Building a superpotential for a Cornell potential with a softened coupling for strangeonium, one function at a time

In the continuum in three dimensions, H = −2∇² + V(r), in GeV and GeV⁻¹, for two quarks of mass 0.5, with V(r) = −0.6(1 − e^(−4r))/r + 0.16r. Bound the lowest level E with ℓ = 0 and with ℓ = 1 by factorizing H. Errors are relative to the kinetic energy.

Bounds are rounded outwards (lower ones down, upper ones up). Errors come from the printed numbers, unless stated otherwise.

For ℓ = 0 and any φ(r), let A = d/dr − 1/r + φ. On reduced radial functions H = 2A†A + L, where L = V + 2(φ′ + 2φ/r − φ²), so E ≥ inf L (Barta), as A†A ≥ 0. If the solution of Au = 0 has a finite norm and energy, it gives the upper bound ⟨L⟩. Maximizing inf L is a convex problem. Of 32 candidate terms, each step adds the one that does best and can be rounded and proved in interval arithmetic, with near ties going to the shorter formula. A few of the others, picked by rank, are compared with it, using unrounded and uncertified optima. The tables give each step's bounds, L at a few radii, and the time to round and prove the lower bound. Errors are measured from the middle of the node count's interval.

1. Alone, √r leaves an error of 3.5%. Using √(1 + r) instead would make it 4.0 times as large, and using r/√(1 + r²) instead would make it 11 times as large. With φ = 0.24√r, L = −0.6/r + 1.2/√r + 0.0448r + 0.6e^(−4r)/r ≥ 0.626, tightest at r ≈ 3.3. Here u = r exp(−0.16r^(3/2)).
2. Adding r/√(4 + r²) removes 76% of the error. That gain would be 78% as large with r e^(−0.5r), 2.1% with 1/(5 + r) and under 1% with 1/r. With φ = 0.282√r − 0.0865r/√(4 + r²), L = −0.6/r + 1.41/√r + 0.000952r − 0.519/√(4 + r²) + 0.097572r^(3/2)/√(4 + r²) − 0.0149645r²/(4 + r²) + 0.173r²/(4 + r²)^(3/2) + 0.6e^(−4r)/r ≥ 0.6361, tightest at r ≈ 2.1. Here u = r exp(0.0865√(4 + r²) − 0.188r^(3/2)).
3. Adding r/√(100 + r²) removes 28% of the error. That gain would be 78% as large with r/(1 + r²), 13% with 1/(5 + r) and under 1% with 1/r. With φ = 0.26√r − 0.06r/√(4 + r²) + 0.051r/√(100 + r²), φ′ = 0.13/√r − 0.24/(4 + r²)^(3/2) + 5.1/(100 + r²)^(3/2) and L ≥ 0.637, tightest at r ≈ 1.2 and 4.1.
4. Adding r/(1 + r²) removes 53% of the error. That gain would be 95% as large with r/√(1 + r²). With φ = 0.17√r + 0.011r/√(4 + r²) + 0.329r/√(100 + r²) + 0.0523r/(1 + r²), φ′ = 0.085/√r + 0.044/(4 + r²)^(3/2) + 32.9/(100 + r²)^(3/2) − 0.0523(1 + r)(r − 1)/(1 + r²)² and L ≥ 0.6382, tightest at r ≈ 1.8 and 4.6.
5. Adding r e^(−0.01r²) removes 47% of the error. That gain would be 98% as large with r e^(−0.5r). With φ = 0.19√r + 0.002r/√(4 + r²) + 0.326r/√(100 + r²) + 0.0376r/(1 + r²) − 0.00778r e^(−0.01r²), φ′ = 0.095/√r + 0.008/(4 + r²)^(3/2) + 32.6/(100 + r²)^(3/2) − 0.0376(1 + r)(r − 1)/(1 + r²)² + 0.0001556(r² − 50)e^(−0.01r²) and L ≥ 0.63871, tightest at r ≈ 2.6 and 5.5.

A validated node count gives 0.63927617 < E < 0.63927618, with a kinetic energy near 0.374.
step | lower | error | upper | error | L(0.5) | L(1.7) | L(3) | L(4.8) | L(8) | time
1 | 0.626 | 3.5% | 0.63947 | 0.052% | 0.682 | 0.644 | 0.627 | 0.638 | 0.708 | 10 ms
2 | 0.6361 | 0.85% | 0.639326 | 0.013% | 0.7260 | 0.6365 | 0.6365 | 0.6363 | 0.6416 | 60 ms
3 | 0.637 | 0.61% | 0.639295 | 0.0050% | 0.6812 | 0.6378 | 0.6377 | 0.6374 | 0.6500 | 80 ms
4 | 0.6382 | 0.29% | 0.6392857 | 0.0025% | 0.6391 | 0.6383 | 0.6387 | 0.6383 | 0.6570 | 0.1 s
5 | 0.63871 | 0.15% | 0.6392787 | 0.00068% | 0.64407 | 0.63903 | 0.63874 | 0.63880 | 0.63994 | 0.2 s

Refitting without one term multiplies the final unrounded error by 65 (√r), 1.0 (r/√(4 + r²)), 4.2 (r/√(100 + r²)), 3.1 (r/(1 + r²)) and 1.9 (r e^(−0.01r²)). At step 5 the dual optimum (uncertified), the lowest-energy distribution that these terms can't rule out, puts probabilities 0.070, 0.638 and 0.292 at r ≈ 0.705, 2.43 and 5.45. Its ⟨r⟩ ≈ 3.19 and ⟨V⟩ ≈ 0.265 compare with the true 3.19 and 0.265.

For ℓ = 1, L = V + 2(φ′ + 4φ/r − φ²).

1. Alone, √r leaves an error of 6.6%. Using √(1 + r) instead would make it 1.6 times as large, and using r/√(1 + r²) instead would make it 4.1 times as large. With φ = 0.22√r, L = −0.6/r + 1.98/√r + 0.0632r + 0.6e^(−4r)/r ≥ 1.081, tightest at r ≈ 5.1. Here u = r² exp(−11r^(3/2)/75).
2. Adding r/√(400 + r²) removes 94% of the error. That gain would be 99% as large with r/(400 + r²). With φ = 0.145√r + 0.649r/√(400 + r²), L = −0.6/r + 1.305/√r + 0.11795r + 6.49/√(400 + r²) − 0.37642r^(3/2)/√(400 + r²) − 0.842402r²/(400 + r²) − 1.298r²/(400 + r²)^(3/2) + 0.6e^(−4r)/r ≥ 1.1099, tightest at r ≈ 3.9 and 10. Here u = r² exp(−29r^(3/2)/300 − 0.649√(400 + r²)).
3. Adding r/(4 + r²) removes 93% of the error. That gain would be 86% as large with r/√(1 + r²). With φ = 0.16√r + 0.5513r/√(400 + r²) − 0.0584r/(4 + r²), φ′ = 0.08/√r + 220.52/(400 + r²)^(3/2) + 0.0584(2 + r)(r − 2)/(4 + r²)² and L ≥ 1.11151, tightest at r ≈ 4.2 and 7.7.

A validated node count gives 1.111632213 < E < 1.111632214, with a kinetic energy near 0.464.
step | lower | error | upper | error | L(1) | L(3.1) | L(4.8) | L(6.7) | L(10) | time
1 | 1.081 | 6.6% | 1.1130 | 0.29% | 1.454 | 1.127 | 1.082 | 1.099 | 1.198 | 10 ms
2 | 1.1099 | 0.37% | 1.1116355 | 0.00071% | 1.1370 | 1.1112 | 1.1106 | 1.1119 | 1.1100 | 50 ms
3 | 1.11151 | 0.026% | 1.11163241 | 0.000042% | 1.11686 | 1.11164 | 1.11154 | 1.11157 | 1.11289 | 90 ms

At step 3 the dual optimum (uncertified), the lowest-energy distribution that these terms can't rule out, puts probabilities 0.077, 0.663 and 0.260 at r ≈ 1.74, 4.23 and 7.64. Its ⟨r⟩ ≈ 4.92 and ⟨V⟩ ≈ 0.647 compare with the true 4.93 and 0.647.

These factorizations alone put the excitation energy between 0.47223 and 0.47293.